Ground-state bootstrap of coupled anharmonic modes

On the whole of ℝ², with ħ = 1, H = ½(p_x² + p_y²) + V and
  V = x² + 0.25x⁴ + y² + y⁴ + x²y − 0.1x²y².
Bound the ground energy E₀ on both sides.

Bounds, including derived ones, are rounded outwards (lower ones down, upper ones up). Widths and growth factors come from the printed numbers, and keep two significant digits.

The ground state is invariant under x → −x. The partial derivatives of V are
  V_x = x³ − 0.2xy² + 2xy + 2x
  V_y = −0.2x²y + 4y³ + x² + 2y
Stationarity, ⟨[H, O]⟩ = 0, gives
  O = xp_x: ⟨p_x²⟩ = ⟨x⁴⟩ − 0.2⟨x²y²⟩ + 2⟨x²y⟩ + 2⟨x²⟩
  O = yp_y: ⟨p_y²⟩ = −0.2⟨x²y²⟩ + 4⟨y⁴⟩ + ⟨x²y⟩ + 2⟨y²⟩
  O = p_y: −0.2⟨x²y⟩ + 4⟨y³⟩ + ⟨x²⟩ + 2⟨y⟩ = 0
So E₀ = ⟨ε⟩, with ε = 0.75x⁴ − 0.3x²y² + 3y⁴ + 2.5x²y + 2x² + 2y².

Every state has ⟨O†O⟩ ≥ 0, and the ground state also has ⟨O†[H, O]⟩ ≥ 0, as O cannot lower its energy. For O = ∂_x + W, with a polynomial W, these are ⟨P⟩ ≥ 0 and ⟨N⟩ ≥ 0, where
  P = xV_x + W² − W_x, N = ½V_xx − 2WV_x + 0.5|∇W|², and likewise in the other variables.

From below:
  O = ∂_x + 1.4x: P₁ = x⁴ − 0.2x²y² + 2x²y + 3.96x² − 1.4
  O = ∂_y + 1.7y + 0.6x² − 0.1y²: P₂ = 0.36x⁴ − 0.32x²y² + 4.01y⁴ + 3.04x²y − 0.34y³ + 4.89y² + 0.2y − 1.7
  ε − 0.5P₁ − 0.5P₂ = 0.07x⁴ − 0.04x²y² + 0.995y⁴ − 0.02x²y + 0.17y³ + 0.02x² − 0.445y² − 0.1y + 1.55
This equals 1.465 + vᵀGv, where the positive pivots of G's Gaussian elimination show that it is a sum of squares:
  v = (y², x², y, 1), G = [0.995, −0.02, 0.085, −0.26; −0.02, 0.07, −0.01, 0.01; 0.085, −0.01, 0.075, −0.05; −0.26, 0.01, −0.05, 0.085], pivots ≈ 1.0, 0.070, 0.067, 0.0056
Hence E₀ ≥ 1.465.

From above:
  O = ∂_x + 1.9x: N₃ = −3.8x⁴ + 0.76x²y² − 7.6x²y − 6.1x² − 0.1y² + y + 2.805
  O = ∂_y + 2.8y: N₄ = 1.12x²y² − 22.4y⁴ − 5.6x²y − 0.1x² − 5.2y² + 4.92
  −ε − 0.3N₃ − 0.2N₄ = 0.39x⁴ − 0.152x²y² + 1.48y⁴ + 0.9x²y − 0.15x² − 0.93y² − 0.3y − 1.8255
This equals −2.2 + Σ vᵀGv:
  v = (y², x², y, 1), G = [1.48, −0.189, 0, −0.587; −0.189, 0.39, 0.285, −0.1365; 0, 0.285, 0.244, −0.15; −0.587, −0.1365, −0.15, 0.3745], pivots ≈ 1.5, 0.37, 0.022, 0.0096
  v = (xy, x), G = [0.226, 0.165; 0.165, 0.123], pivots ≈ 0.23, 0.0025
Hence E₀ ≤ 2.2.

Give weight 1 to x and y and weight 2 to each momentum. Both conditions, for all O up to a total weight, and stationarity, for products of two such O, form a semidefinite program in the moments. Its least and greatest ⟨H⟩ bound E₀, and its duals are checked exactly. The width between the bounds is relative to the zero-point energy, E₀ − min V ≈ 1.68.

constraints | free moments | lower | upper | width | seconds
⟨V⟩ with position moments only | 8 | −0.0001 | none | — | 0.01
weight 2, without ⟨O†[H, O]⟩ ≥ 0 | 7 | 1.52 | none | — | 0.02
weight 2 (8 operators) | 10 | 1.52 | 2.08 | 0.33 | 0.04
weight 3 (16 operators) | 20 | 1.6825 | 1.698 | 0.0092 | 0.07
weight 4 (30 operators) | 30 | 1.6839804 | 1.68413 | 8.9×10⁻⁵ | 0.1
weight 5 (50 operators) | 48 | 1.68398577 | 1.68398586 | 5.4×10⁻⁸ | 0.5

Trial states give E₀ ≤ 1.6918 (Hartree product) and E₀ ≤ 1.68398578 (44 oscillator states a variable). The bootstrap's upper bound passes the first at weight 4.

With constraints left out at weight 4, each bound's distance from the opposite end of the best interval, [1.68398577, 1.68398578], grows by the factor in brackets:

restriction | lower | upper
momenta appear in no product | 1.6788 (×960) | 1.98 (×2100)
no product of two momenta | 1.683953 (×6.1) | 1.68417 (×1.3)
no O above weight 2 mixes variables | 1.68378 (×38) | 1.6863 (×16)
⟨O†[H, O]⟩ ≥ 0 only to weight 3, stationarity kept | 1.6826 (×260) | 1.698 (×97)
no O of weight 4 acts on x | 1.68367 (×59) | 1.6869 (×20)

The same constraints bound other means. The further columns are uncertified.

mean of | certified at weight 4 | a loose optimum at weight 2, without ⟨O†[H, O]⟩ ≥ 0 | Hartree product state
y | [−0.06913, −0.06900] | −0.064 | −0.067
x² | [0.31156, 0.31167] | 0.3405 | 0.31
y² | [0.24075, 0.24096] | 0.29 | 0.24
x²y² | [0.07885, 0.07899] | 0.098 | 0.073
x⁴ | [0.28123, 0.28146] | 0.1160 | 0.27
p_x² | [0.81381, 0.81393] | 0.73 | 0.82

The loose optimum has ⟨x⁴⟩/⟨x²⟩² = 1.00, as if |x| took a single value, while the true ratio is in [2.895, 2.900]. The covariance of x² and y² is in [0.00374, 0.00399], so they are correlated. The harmonic approximation min V + ½Σω, with min V ≈ 0 and ω ≈ 1.41, 1.41, gives 1.41, which is provably too low.